H in a harmonic well and in an electric field of 0.6: a short moment bootstrap, with its complete proof

An electron moves at distance r from a nucleus of charge 1 fixed at the origin. A harmonic trap centred on the origin has frequency 0.5 along z and 0 across. An electric field of 0.6 is parallel to z. E is the ground-state energy. In atomic units
  H = −∇²/2 + V, with V = −1/r + 3z/5 + z²/8.
A large variational calculation gives a computed E, which guides the searches but is not used in the proofs. The task is to bound E from both sides without a basis set, by a proof that can be checked by hand.

The configurations are |z| ≤ r. The lowest state is unique and has no nodes, so it is a function of r and z. With Δ = ∇²,
  |∇r|² = 1, |∇z|² = 1, ∇r·∇z = z/r, Δr = 2/r, Δz = 0.

Let ψ be the lowest state, ⟨X⟩ the mean of X with weight |ψ|², and g = ∇ ln ψ. For any function f, ⟨f(H − E)⟩ = 0, which after integrating by parts reads
  ⟨f|g|²/2 + f(V − E) − Δf/4⟩ = 0.
For any vector field Y, integrating by parts gives
  ⟨Y·g + div Y/2⟩ = 0,
where div(h∇v) = ∇h·∇v + hΔv. Here Y and ∇f must stay bounded near the charges, have no jumps, and grow at most like a power, so that no boundary term is left. The bootstrap keeps a few of these identities, forgets that they come from a wave function, and allows any probability distribution of the configuration and of g that satisfies them. The bound is the lowest energy of any allowed distribution. An identity that this distribution already satisfies can't improve it alone. One that it violates may not either, if other distributions tie with it. To prove a bound, add the identities with multipliers, so that f and Y become sums, and κ multiplies the virial theorem, ⟨|g|²/2 − V′/2⟩ = 0, where V′ is the derivative of V with respect to a dilation, which multiplies each term by its degree in length. Completing the square in g gives
  ⟨f(V − E) − κV′/2 − Δf/4 + div Y/2 − |Y|²/(2(f + κ))⟩ ≤ 0, provided that f ≥ 0 and f + κ ≥ 0.
So if the function in these brackets is nowhere negative with E₀ in place of E, then (E − E₀)⟨f⟩ ≥ 0, and E ≥ E₀. “Proved” means that this was verified rigorously for all configurations by Bernstein subdivision. Proved bounds are rounded outwards. Limits are for ε → 0⁺, and a vanishing probability can still add to a mean that is large there. The distributions are rounded, so they meet even the kept identities only to within about 3% of their terms.

Each round scans a list of 18 simple identities for single additions, taking each f with its matching Y. It also looks for groups, by adding all the identities up to some degree and, if they gain, dropping the least useful in turn. It sets aside additions that gain too little, are numerically doubtful, or would bring more than 6 new identities or 12 in all. Of the rest it keeps the one with the largest estimate of ln(old gap/new gap)/(n + 1), even if another has a better bound. Here n is the number of identities added, and the gap is to the computed E. Any other additions shown are picked afterwards, and only if their bounds are worse and don't nearly tie. The tests on the distributions also come afterwards, and play no part in the choice.

Start with (1) and (2):
  (1) f = 1: ⟨|g|²⟩/2 − ⟨1/r⟩ + 3⟨z⟩/5 + ⟨z²⟩/8 − E = 0.
  (2) Y = ∇r: ⟨∇r·g⟩ + ⟨1/r⟩ = 0.
With f = 1 and Y = ∇r, E ≥ −1.23 is proved.
The allowed distribution with the lowest energy is about this one (computed), which no wave function has:
  probability 1 at r = 1/ε + 2.4, z = −2.4 (far away, at 90° to +z), with g = −∇r
  probability ε at r = ε, z = 0 (at the origin, at 90° to +z), with g = −∇r

Round 1. Some of the candidate identities, tested on this distribution with E = −1.23:
  (3) The virial theorem, from ⟨[H, G]⟩ = 0 for the generator G of dilations: ⟨|g|²⟩/2 − ⟨1/r⟩/2 − 3⟨z⟩/10 − ⟨z²⟩/8 = 0.
    Here the left side is 0.500 − 0.500 + 0.720 − 0.720 ≈ 0.000.
  (4) Y = ∇z: ⟨∇z·g⟩ = 0.
    Here the left side is 0.00.
  (5) Y = z∇z: ⟨z∇z·g⟩ + 1/2 = 0.
    Here the left side is 0 + 0.500 ≈ 0.500.
  (6) Y = z∇r: ⟨z∇r·g⟩ + 3⟨z/r⟩/2 = 0.
    Here the left side is 2.40 + 0 ≈ 2.40.
  (7) f = z: ⟨z|g|²⟩/2 − ⟨z/r⟩ + 3⟨z²⟩/5 + ⟨z³⟩/8 − E⟨z⟩ = 0.
    Here the left side is −1.20 + 0 + 3.46 − 1.73 − 2.95 ≈ −2.42.
  (8) f = r: ⟨r|g|²⟩/2 − ⟨1/r⟩/2 − 1 + 3⟨rz⟩/5 + ⟨rz²⟩/8 − E⟨r⟩ = 0.
    Here the left side tends to +∞.
  (9) Y = r∇r: ⟨r∇r·g⟩ + 3/2 = 0.
    Here the left side tends to −∞.
Adding identities to those kept so far would give (computed):
  (3): no gain (meaning under about 1% of what is left to gain)
  (6): E ≥ −1.17
  (4), (5) and (6): E ≥ −0.94
  (6) and (7): E ≥ −1.17
  (8) and (9): E ≥ −1.13
Keep (4), (5) and (6). Leaving one of them out would give, for example (computed):
  (4) and (5) alone: E ≥ −1.12
  (4) and (6) alone: E ≥ −1.00
With f = 1 and Y = (1.01 + 0.15z)∇r + (0.6 + 0.14z)∇z, E ≥ −0.946 is proved.

Round 2. Some of the candidate identities:
  (10) f = z²: ⟨z²|g|²⟩/2 − 1/2 − ⟨z²/r⟩ + 3⟨z³⟩/5 + ⟨z⁴⟩/8 − E⟨z²⟩ = 0.
  (11) Y = z²∇r: ⟨z²∇r·g⟩ + 2⟨z²/r⟩ = 0.
Adding identities to those kept so far would give (computed):
  (8) and (9): E ≥ −0.936
  (3): no gain
  (7): no gain
  (10) and (11): E ≥ −0.873
Keep (10) and (11). Leaving one of them out would give, for example (computed):
  (10) alone: no gain
With f = 1 + 0.14z² and Y = (1 + 0.466z + 0.2z²)∇r + (0.66 + 0.2z)∇z, E ≥ −0.876 is proved.

Round 3. Some of the candidate identities:
  (12) Y = z²∇z: ⟨z²∇z·g⟩ + ⟨z⟩ = 0.
Adding identities to those kept so far would give (computed):
  (3): no gain
  (7): E ≥ −0.825
  (12): E ≥ −0.797
Keep (12). The optimum is near f = 1 + 0.0819z² and Y = (1.02 + 0.429z + 0.16z²)∇r + (0.691 + 0.0376z − 0.0817z²)∇z.
The search goes on, and adds identities in one more round. A short proof is then sought for each round in turn, from the last back, and this is the latest round that gives one. The best bound proved along the way, by Bernstein subdivision, is E ≥ −0.794, with f = 1 + 0.074z², Y = (1.116 + 0.44z + 0.15z²)∇r + (0.757 + 0.024z − 0.083z²)∇z and κ = 0.2.

No short proof is found for E₀ = −0.8 or −0.81, so settle for E₀ = −0.82. Try larger and larger scales for the multipliers, rounding them to whole numbers one at a time and optimizing the rest again. The shortest proof found has f = 40 + 3z² and Y = (41 + 17z + 6z²)∇r + (27 + 2z − 3z²)∇z. Then
  Δf = 6
  div Y = 82/r + 2 + 51z/r + 24z²/r − 6z
  |Y|² = (41 + 17z + 6z²)² + (27 + 2z − 3z²)² + 2z(27 + 2z − 3z²)(41 + 17z + 6z²)/r
  U = f(V − E₀) − Δf/4 + div Y/2 = 1/r + 32.3 + 25.5z/r + 9z²/r + 21z + 7.46z² + 1.8z³ + 0.375z⁴
No term of f is negative, so it remains to show that 2fU ≥ |Y|². Multiply by D = 100r, which is positive:
  2DU = 200 + 6460r + 5100z + 4200rz + 1800z² + 1492rz² + 360rz³ + 75rz⁴
  D|Y|² = 241000r + 221400z + 150200rz + 108200z² + 62300rz² + 14600z³ + 19200rz³ − 7800z⁴ + 4500rz⁴ − 3600z⁵
  N = D(2fU − |Y|²) = 8000 + 17400r − 17400z + 17800rz − 35600z² + 16760rz² + 700z³ + 7800rz³ + 13200z⁴ + 2976rz⁴ + 3600z⁵ + 1080rz⁵ + 225rz⁶
First put r = v + w and z = v, with v ≥ 0 and w ≥ 0. Then
  N = 8000 + 17400w − 17800v² + 17800vw + 17460v³ + 16760v²w + 21000v⁴ + 7800v³w + 6576v⁵ + 2976v⁴w + 1080v⁶ + 1080v⁵w + 225v⁷ + 225v⁶w
Rounding each coefficient down gives N ≥ 200Q, where
  Q = 40 + 50w − 100v² + 50vw + 50v³ + 50v²w + 100v⁴ + 35v³w + 30v⁵ + 10v⁴w + 5v⁶ + 5v⁵w + v⁷ + v⁶w
    = 4(7 − 13v²)²/7 + 12 + 50w + 4v² + 50vw + 50v³ + 50v²w + 24v⁴/7 + 35v³w + 30v⁵ + 10v⁴w + 5v⁶ + 5v⁵w + v⁷ + v⁶w
For the remaining configurations put r = v + w and z = −v, with v ≥ 0 and w ≥ 0. Then
  N = 8000 + 34800v + 17400w − 53400v² − 17800vw + 16060v³ + 16760v²w + 5400v⁴ − 7800v³w − 624v⁵ + 2976v⁴w − 1080v⁶ − 1080v⁵w + 225v⁷ + 225v⁶w
Rounding each coefficient down gives N ≥ Q, where
  Q = 8000 + 34800v + 17400w − 53400v² − 17800vw + 16000v³ + 16700v²w + 5400v⁴ − 7800v³w − 624v⁵ + 2970v⁴w − 1080v⁶ − 1080v⁵w + 225v⁷ + 225v⁶w
    = (11 − 10v + 2v²)²(64 + 400v + 50w + 200v² + 35v³ + 2v²w) + 10(115w + 90v²w + 8v⁵ + 17v⁴w)(3 − v)² + 256 + 480v + 1000w + 1184v² + 100vw + 725v³ + 8v²w + 44v⁴ + 40v³w + 16v⁵ + 52v⁴w + 20v⁵w + 5v⁷ + 47v⁶w
In the final forms, every term is a product of squares and of factors that are nonnegative in the allowed ranges, so N ≥ 0 everywhere, and E ≥ −0.82.

For an upper bound, try ψ = P exp(−S), with S = αr and P a polynomial. With the parameters optimized (computed), a constant polynomial gives −0.3943. Add up to three more terms, one at a time, for as long as each closes at least 5% of the gap to the computed E and leaves the working short.
For the first of them, eight candidates are tried. The best, and a few of those that do clearly worse, would give:
  z: −0.6760
  r: −0.4000
  rz: −0.5752
  z²: −0.4086
  r²z: −0.4823
Keep z.
The other seven are tried for the next term, and are listed in the same way:
  rz: −0.7055
  z²: −0.7308
  r²: −0.7052
Keep z².
The other six are tried for the next term, and are listed in the same way:
  rz²: −0.7411
  rz: −0.7356
  r³: −0.7313
  r²z: −0.7314
Keep rz².

Take S = 8r/9 and P = 34 − 28z + 9z² − rz². By the variational principle E ≤ ⟨WP² + |∇P|²/2⟩/⟨P²⟩, where ⟨X⟩ is now the mean of X with weight exp(−2S). Here
  W = V + ΔS/2 − |∇S|²/2 = −1/(9r) − 32/81 + 3z/5 + z²/8
  P² = 1156 − 1904z + 1396z² − 68rz² − 504z³ + 56rz³ + 81z⁴ − 18rz⁴ + r²z⁴
  |∇P|²/2 = 392 − 504z + 56rz + 28z³/r + 162z² − 36rz² − 18z⁴/r + 2r²z² + 5z⁴/2
Averaged over directions, z → 0, z² → r²/3, z³ → 0, z⁴ → r⁴/5, z⁵ → 0 and z⁶ → r⁶/7. The radial integral has the weight r², with r from 0 to ∞. Every integrand is then a polynomial times an exponential, and ∫rⁿ exp(−kr) = n!/kⁿ⁺¹.
With the exact means, ⟨P²⟩ ≈ 2881.5 and ⟨WP² + |∇P|²/2⟩ ≈ −2128.9, which proves E ≤ −0.7388.

Together, −0.82 ≤ E ≤ −0.7388, a window of 0.0812.